Boundary terms in a cluster bound for the t–J model on the square lattice at n = 3/5

Spin-½ electrons move on an infinite two-dimensional lattice, and the operators c are projected so that no site is doubly occupied. The bond vectors, in the lattice basis, are (1,0), (0,1). Each site has four bonds.

  H = Σ_bonds [−t T_ij + J(S_i·S_j − (1/4) n_i n_j)],

with T_ij = Σ_σ (c†_iσ c_jσ + h.c.), n_i = n_i↑ + n_i↓ and S_i the spin at i. Here t = 1 and J = 1. There are n = 3/5 electrons per site, and e is the ground-state energy per site.

Take the cluster 01 02 10 11 12 13 21 22, with sites numbered 1 to 8 in that order. Sites are named by position, so 10 is the site at (1,0). Which equalities between the means of equivalent operators raise its lower bound on e most, once the weights of H's own terms are optimized?

Bounds are rounded outwards (lower ones down, upper ones up). Gaps and percentages come from the printed numbers.

Averaging a ground state over the lattice's symmetries keeps its energy and gives equivalent terms equal means. So if a cluster operator h has the same total coefficient, for each type of term, as one cell of H − μ Σ n_i, then e − 0.6μ = ⟨h⟩, which is at least the lowest level λ of h over all sectors of particle number and Sᶻ. Each bound has its own best μ, and a cluster's means refer to a mixture of the lowest states of h with the right density. The cluster has the bonds 12 14 25 34 45 47 56 58 78. Equal weights give
  h = −(2/9)(T_12 + T_14 + T_25 + T_34 + T_45 + T_47 + T_56 + T_58 + T_78) + (2/9)(S_1·S_2 + S_1·S_4 + S_2·S_5 + S_3·S_4 + S_4·S_5 + S_4·S_7 + S_5·S_6 + S_5·S_8 + S_7·S_8) − (1/18)(n_1 n_2 + n_1 n_4 + n_2 n_5 + n_3 n_4 + n_4 n_5 + n_4 n_7 + n_5 n_6 + n_5 n_8 + n_7 n_8) − μ[0.125(n_1 + n_2 + n_3 + n_4 + n_5 + n_6 + n_7 + n_8)],
and e ≥ −1.4140 at μ ≈ −0.54. The largest sector has 560 states. Some of the means that should agree are (uncertified)
  T_12 0.654, T_14 0.437, T_34 0.660, T_45 0.223;
  S_1·S_2 −0.073, S_1·S_4 −0.148, S_3·S_4 −0.141, S_4·S_5 −0.035;
  n_1 n_2 0.244, n_1 n_4 0.350, n_3 n_4 0.265, n_4 n_5 0.415;
  n_1 0.592, n_3 0.565, n_4 0.652.
The optimized weights, at μ = −0.43, round to
  h = −0.26(T_12 + T_78)/2 − 0.94(T_14 + T_25 + T_47 + T_58)/4 − 0.35(T_34 + T_56)/2 − 0.45 T_45 + 0.24(S_1·S_2 + S_7·S_8)/2 + 0.87(S_1·S_4 + S_2·S_5 + S_4·S_7 + S_5·S_8)/4 + 0.39(S_3·S_4 + S_5·S_6)/2 + 0.5 S_4·S_5 − 0.09(n_1 n_2 + n_7 n_8)/2 − 0.22(n_1 n_4 + n_2 n_5 + n_4 n_7 + n_5 n_8)/4 − 0.13(n_3 n_4 + n_5 n_6)/2 − 0.06 n_4 n_5 + 0.15(n_1 + n_2 + n_7 + n_8)/4 + 0.09(n_3 + n_6)/2 + 0.19(n_4 + n_5)/2.
With 0, 1, 2, … electrons the lowest levels are about 0.00, −0.61, −1.00, −1.063, −1.091, −1.094, −1.083, −0.96, −0.85. The proved minimum gives e ≥ −1.0945 − 0.43 × 0.6 = −1.3525. A separate certificate, not shown, has less rounded coefficients, and its own minimum over all particle numbers gives −1.3517.

Upper bounds come from trial states. Uncorrelated sites, filled at random, have energy −0.18. A Fermi sea with one fixed spin direction on each site (a net spin of 0.30 per site) gives e ≤ −0.7914. Separate strips holding 7/8 of the bonds, in matrix-product states of bond dimension 120, give e ≤ −1.0797. A gap is the distance from a lower bound to −1.0797, relative to the energy −0.18 + 1.0797 = 0.8997 gained over the uncorrelated sites.

If operators F and G are equivalent in the lattice, a multiple of F − G may be added to h, and the best one forces ⟨F⟩ = ⟨G⟩. Below, operators are averaged over the permutations generated by (1 2)(3 6)(4 5)(7 8) and (1 7)(2 8). We write S_ij = ½ c†_i σ c_j + h.c. (σ being the Pauli matrices). For the five types of operator whose means disagree most, among simple ones on up to three orbitals, imposing just the most violated relation gives
  n_4 T_13 − n_1 T_24, with mean 0.133: e ≥ −1.3288;
  T_13 − T_15, with mean 0.117: e ≥ −1.3377;
  S_1·S_24 − S_4·S_13, with mean 0.083: e ≥ −1.3258;
  n_4 T_26 − n_1 T_57, with mean 0.072: e ≥ −1.3415;
  S_1·S_5 − S_1·S_3, with mean 0.066: e ≥ −1.3425.
Each step below makes such trials and keeps the best, reoptimizing all coefficients. An arrow is a translation, and ~ another symmetry.
step | F | G | their sites | ⟨F⟩, ⟨G⟩ before | both after | lower bound | its rise as a share of the starting gap
1 | S_1·S_24 | S_4·S_13 | 01 02 11 ~ 11 01 10 | −0.098, −0.181 | −0.126 | −1.3258 | 10%
2 | T_13 | T_15 | 01 10 ~ 01 12 | 0.299, 0.239 | 0.240 | −1.3227 | 1.1%
3 | n_1 T_28 | n_1 T_46 | 01 02 22 ~ 01 11 13 | 0.136, 0.069 | 0.094 | −1.3203 | 0.9%
4 | S_1·S_35 | S_3·S_17 | 01 10 12 ~ 10 01 21 | −0.016, −0.050 | −0.016 | −1.3192 | 0.4%
5 | S_1·S_57 | S_1·S_37 | 01 12 21 ~ 01 10 21 | −0.001, −0.029 | −0.006 | −1.3185 | 0.3%
6 | S_1·S_58 | S_3·S_12 | 01 12 22 ~ 10 01 02 | 0.048, 0.022 | 0.044 | −1.3180 | 0.2%
7 | S_1·S_26 | S_3·S_24 | 01 02 13 ~ 10 02 11 | 0.026, 0.012 | 0.014 | −1.3177 | 0.1%
8 | n_1 n_8 | n_1 n_6 | 01 22 ~ 01 13 | 0.331, 0.318 | 0.327 | −1.3175 | 0.1%
9 | n_3 T_12 | n_1 T_56 | 10 01 02 ~ 01 12 13 | 0.327, 0.310 | 0.312 | −1.3173 | 0.1%
10 | S_1·S_23 | S_4·S_23 | 01 02 10 ~ 11 02 10 | −0.034, −0.051 | −0.051 | −1.3170 | 0.1%
11 | n_4 T_16 | n_1 T_27 | 11 01 13 ~ 01 02 21 | −0.126, −0.158 | −0.143 | −1.3165 | 0.2%
12 | n_4 T_17 | n_4 T_35 | 11 01 21 ~ 11 10 12 | 0.028, 0.009 | 0.011 | −1.3161 | 0.1%
13 | n_1 T_45 | n_1 T_34 | 01 11 12 ~ 01 10 11 | 0.296, 0.288 | 0.294 | −1.3158 | 0.1%
14 | n_1 S_2·S_4 | n_4 S_1·S_3 | 01 02 11 ~ 11 01 10 | 0.015, 0.006 | 0.014 | −1.3151 | 0.3%
15 | S_4·S_56 | S_1·S_47 | 11 12 13 ~ 01 11 21 | −0.051, −0.063 | −0.056 | −1.3147 | 0.1%

Optimizing the weights of H's terms imposes 11 relations and gives −1.3517. Whole families add to that:
family | more relations | lower bound | share of that gap closed
+ S_k·S_ij | 25 | −1.3171 | 13%
+ n_k T_ij | 25 | −1.3213 | 11%
+ n_k S_i·S_j | 25 | −1.3288 | 8.4%
+ T_ij | 3 | −1.3370 | 5.4%
+ n_k n_i n_j | 8 | −1.3408 | 4.0%
+ S_i·S_j | 3 | −1.3423 | 3.5%
+ n_i n_j | 3 | −1.3450 | 2.5%
+ the families on up to two orbitals together | 9 | −1.3275 | 8.9%
+ the families on up to three orbitals together | 92 | −1.3096 | 15%
The single families' largest mismatches at the optimized weights are S_1·S_24 −0.098 against S_4·S_13 −0.181; n_4 T_13 0.213 against n_1 T_24 0.080; n_1 S_5·S_7 −0.020 against n_4 S_2·S_6 −0.059; T_13 0.337 against T_15 0.220; n_1 n_5 n_6 0.156 against n_1 n_2 n_3 0.123; S_1·S_5 −0.033 against S_1·S_3 −0.099; n_1 n_5 0.346 against n_1 n_3 0.314.
The last row took 4 s from a warm start, and the 15 chosen relations reach 88% of its gain over their starting point.

The gap 0.2299 of the best bound splits among the terms of H by the difference of their uncertified means:
term | coefficient per site | mean in the bound | in the best trial state | part of the gap
T_ij | −2 | 0.4724 | 0.3696 | 0.206
S_i·S_j | 2 | −0.1029 | −0.0872 | 0.031
n_i n_j | −0.5 | 0.3178 | 0.3325 | −0.007

Result: −1.3096 ≤ e ≤ −1.0797, a gap of 26%. The lower bound comes from adding the families on up to three orbitals together, by a separate certificate that is not shown. The best mean-field energy found, −0.7914, is too high by 0.2883 to 0.5182.